Boundary terms in a cluster bound for the extended Hubbard model of poly(2,5-furylene oxide)

An infinite chain of C4H2O2 units is modelled by one π orbital on each of the sites A, B, C, D (carbon); E, F (two-coordinate oxygen). Each cell's bonds, with the far end's cell offset in brackets, are of four types:
  α: A–B, C–D, with t = 2.6
  β: B–C, with t = 2.2
  γ: A–E, D–E, with t = 1.8
  δ: D–F, F–A(1), with t = 1.8
Coordination numbers are 3 for A and D, and 2 for B, C, E and F.

  H = Σ_bonds [−t T_ij + V q_i q_j] + Σ_sites [(U/2) q_i² + ε q_i],

with T_ij = Σ_σ (c†_iσ c_jσ + h.c.) and q_i = n_i − Z_i. Here V = 2 and U = 6; ε = 0, Z = 1 on A, B, C and D; ε = −2, Z = 2 on E and F. Energies are in eV. There are n = 4/3 electrons per site, or 8 per cell, and e is the ground-state energy per site.

Take the cluster A0 B0 C0 D0 E0 F0, with sites numbered 1 to 6 in that order. Sites are named by position, so B1 is site B of cell 1. Which equalities between the means of equivalent operators raise its lower bound on e most, once the weights of H's own terms are optimized?

Bounds are rounded outwards (lower ones down, upper ones up). Gaps and percentages come from the printed numbers.

Averaging a ground state over the lattice's symmetries keeps its energy and gives equivalent terms equal means. The equivalent sites are A ~ D and B ~ C. So if a cluster operator h has the same total coefficient, for each type of term, as one cell of H − μ Σ q_i, then 6e = ⟨h⟩, which is at least the lowest level λ of h over all sectors of particle number and Sᶻ. Each bound has its own best μ, and a cluster's means refer to a mixture of the lowest states of h with the right density. The cluster has the bonds α 12 34, β 23, γ 15 45, δ 46. Equal weights give
  h = −2.6(T_12 + T_34) − 2.2 T_23 − 1.8(T_15 + T_45) − 3.6 T_46 + 3(q_1² + q_2² + q_3² + q_4² + q_5² + q_6²) + 2(q_1 q_2 + q_1 q_5 + q_2 q_3 + q_3 q_4 + q_4 q_5) + 4 q_4 q_6 − 2(q_5 + q_6) − μ[(q_1 + q_2 + q_3 + q_4 + q_5 + q_6)],
and e ≥ −1.8004 at μ ≈ 0.00. The largest sector has 400 states. Some of the means that should agree are (uncertified)
  q_1² 0.366, q_4² 0.418;
  q_2² 0.378, q_3² 0.397;
  T_12 1.646, T_34 1.489;
  q_1 q_2 −0.264, q_3 q_4 −0.227;
  q_1 q_5 −0.066, q_4 q_5 −0.050;
  q_1 0.109, q_4 0.032;
  q_2 0.023, q_3 0.169.
The optimized weights, at μ = 1.06, round to
  h = −0.04 T_12 − 5.16 T_34 − 2.2 T_23 − 0.94 T_15 − 2.66 T_45 − 3.6 T_46 − 0.26 q_1² + 6.26 q_4² + 0.77 q_2² + 5.23 q_3² + 3 q_5² + 3 q_6² + 0.13 q_1 q_2 + 3.87 q_3 q_4 + 2 q_2 q_3 + 0.24 q_1 q_5 + 3.76 q_4 q_5 + 4 q_4 q_6 − 3.06 q_5 − 3.06 q_6 − 0.12 q_1 − 2 q_4 − 0.51 q_2 − 1.61 q_3.
With 0, 1, 2, … electrons the lowest levels are about 74.48, 43.94, 22.44, 11.76, 2.51, −4.12, −9.58, −10.368, −10.355, −10.356, −9.59, −1.01, 13.76. The proved minimum gives e ≥ −10.3685/6 ≥ −1.7281. A separate certificate, not shown, has less rounded coefficients, and its own minimum over all particle numbers gives −1.7259.

Upper bounds come from trial states. Uncorrelated sites, filled at random so as to minimize just the on-site terms, have energy 0. A Hartree–Fock state with no appreciable local spins and about equal densities on equivalent sites gives e ≤ −1.5401. Matrix-product states of bond dimension 16 and 40 give e ≤ −1.6442 and −1.6446. A gap is the distance from a lower bound to −1.6446, relative to the energy 1.6446 gained over the uncorrelated sites.

If operators O₁ and O₂ are equivalent in the lattice, a multiple of O₁ − O₂ may be added to h, and the best one forces ⟨O₁⟩ = ⟨O₂⟩. We write S_i for the spin at i, X_ij = Σ_σ (c†_iσ c_jσ + h.c.)(n_i,−σ − ½), Y_ij = Σ_σ (c†_iσ c_jσ + h.c.)(n_i,−σ − n_j,−σ)², S_ij = ½ c†_i σ c_j + h.c. (σ being the Pauli matrices) and R_kij = c†_k↑ c†_k↓ (c_i↓ c_j↑ + c_j↓ c_i↑) + h.c. For the five types of operator whose means disagree most, among simple ones on up to three orbitals, imposing just the most violated relation gives
  T_24 − T_13, with mean 0.146: e ≥ −1.7109;
  q_1² T_24 − q_4² T_13, with mean 0.083: e ≥ −1.7190;
  S_3·S_14 − S_2·S_14, with mean 0.071: e ≥ −1.7206;
  Y_24 − Y_13, with mean 0.067: e ≥ −1.7210;
  q_3² T_24 − q_2² T_13, with mean 0.055: e ≥ −1.7217.
Each step below makes such trials and keeps the best, reoptimizing all coefficients. An arrow is a translation, and ~ another symmetry.
step | O₁ | O₂ | their sites | ⟨O₁⟩, ⟨O₂⟩ before | both after | lower bound | its rise as a share of the starting gap
1 | T_24 | T_13 | B0 D0 ~ A0 C0 | −0.061, −0.207 | −0.125 | −1.7109 | 18%
2 | q_4² T_35 | q_1² T_25 | D0 C0 E0 ~ A0 B0 E0 | −0.161, −0.189 | −0.169 | −1.7094 | 1.8%
3 | R_345 | R_215 | C0 D0 E0 ~ B0 A0 E0 | −0.093, −0.119 | −0.101 | −1.7085 | 1.1%
4 | q_2 T_14 | q_3 T_14 | B0 A0 D0 ~ C0 A0 D0 | 0.003, −0.024 | −0.012 | −1.7078 | 0.9%
5 | S_1·S_23 | S_4·S_23 | A0 B0 C0 ~ D0 B0 C0 | 0.069, 0.041 | 0.052 | −1.7065 | 1.6%
6 | q_1² T_24 | q_4² T_13 | A0 B0 D0 ~ D0 A0 C0 | −0.040, −0.056 | −0.051 | −1.7058 | 0.9%
7 | X_53 | X_52 | E0 C0 ~ E0 B0 | −0.142, −0.156 | −0.147 | −1.7052 | 0.7%
8 | q_1² T_45 | q_4² T_15 | A0 D0 E0 ~ D0 A0 E0 | 0.254, 0.243 | 0.246 | −1.7048 | 0.5%
9 | Y_12 | Y_34 | A0 B0 ~ C0 D0 | 1.332, 1.321 | 1.323 | −1.7046 | 0.2%

Optimizing the weights of H's terms imposes 8 relations and gives −1.7259. Whole families, with P_ij = c†_i↑ c†_i↓ c_j↓ c_j↑ + h.c., add to that:
family | more relations | lower bound | share of that gap closed
+ S_k·S_ij | 14 | −1.7092 | 21%
+ T_ij | 2 | −1.7095 | 20%
+ q_k S_i·S_j | 14 | −1.7098 | 20%
+ R_kij | 14 | −1.7120 | 17%
+ q_k² T_ij | 14 | −1.7122 | 17%
+ q_k T_ij | 14 | −1.7143 | 14%
+ Y_ij | 4 | −1.7191 | 8.4%
+ X_ij | 10 | −1.7198 | 7.5%
+ q_k² S_i·S_j | 14 | −1.7215 | 5.4%
+ q_i q_j² | 10 | −1.7230 | 3.6%
+ S_i·S_j | 4 | −1.7235 | 3.0%
+ q_k q_i q_j | 4 | −1.7237 | 2.7%
+ P_ij | 4 | −1.7245 | 1.7%
+ q_i q_j | 2 | −1.7246 | 1.6%
+ q_i² q_j² | 4 | −1.7254 | 0.6%
+ the families on up to two orbitals together | 40 | −1.7038 | 27%
+ the families on up to three orbitals together | 128 | −1.7028 | 28%
The first eight families' largest mismatches at the optimized weights are S_3·S_14 0.082 against S_2·S_14 0.011; T_24 −0.061 against T_13 −0.207; q_2 S_3·S_4 −0.032 against q_3 S_1·S_2 −0.045; R_423 −0.020 against R_123 −0.069; q_1² T_24 −0.010 against q_4² T_13 −0.093; q_1 T_23 0.143 against q_4 T_23 0.088; Y_24 −0.020 against Y_13 −0.087; X_41 0.003 against X_14 −0.028.
The last row took 7 s from a warm start, and the nine chosen relations reach 92% of its gain over their starting point.

The gap 0.0582 of the best bound splits among the terms of H by the difference of their uncertified means:
term | coefficient per site | mean in the bound | in the best trial state | part of the gap
q_i² on A and D | 1 | 0.388 | 0.375 | −0.013
q_i² on B and C | 1 | 0.390 | 0.380 | −0.010
q_i² on E | 0.5 | 0.146 | 0.153 | 0.004
q_i on E | −1/3 | −0.140 | −0.147 | 0.002
q_i² on F | 0.5 | 0.140 | 0.096 | −0.022
q_i on F | −1/3 | −0.135 | −0.093 | −0.014
T_ij on α bonds | −13/15 | 1.562 | 1.619 | −0.049
q_i q_j on α bonds | 2/3 | −0.246 | −0.258 | −0.008
T_ij on β bonds | −11/30 | 0.969 | 0.850 | 0.044
q_i q_j on β bonds | 1/3 | −0.129 | −0.108 | 0.007
T_ij on γ bonds | −0.6 | 0.588 | 0.599 | −0.007
q_i q_j on γ bonds | 2/3 | −0.063 | −0.064 | −0.001
T_ij on δ bonds | −0.6 | 0.602 | 0.423 | 0.107
q_i q_j on δ bonds | 2/3 | −0.064 | −0.037 | 0.018

Result: −1.7028 ≤ e ≤ −1.6446 eV, a gap of 3.5%. The lower bound comes from adding the families on up to three orbitals together, by a separate certificate that is not shown. The best mean-field energy found, −1.5401, is too high by 0.1045 to 0.1627.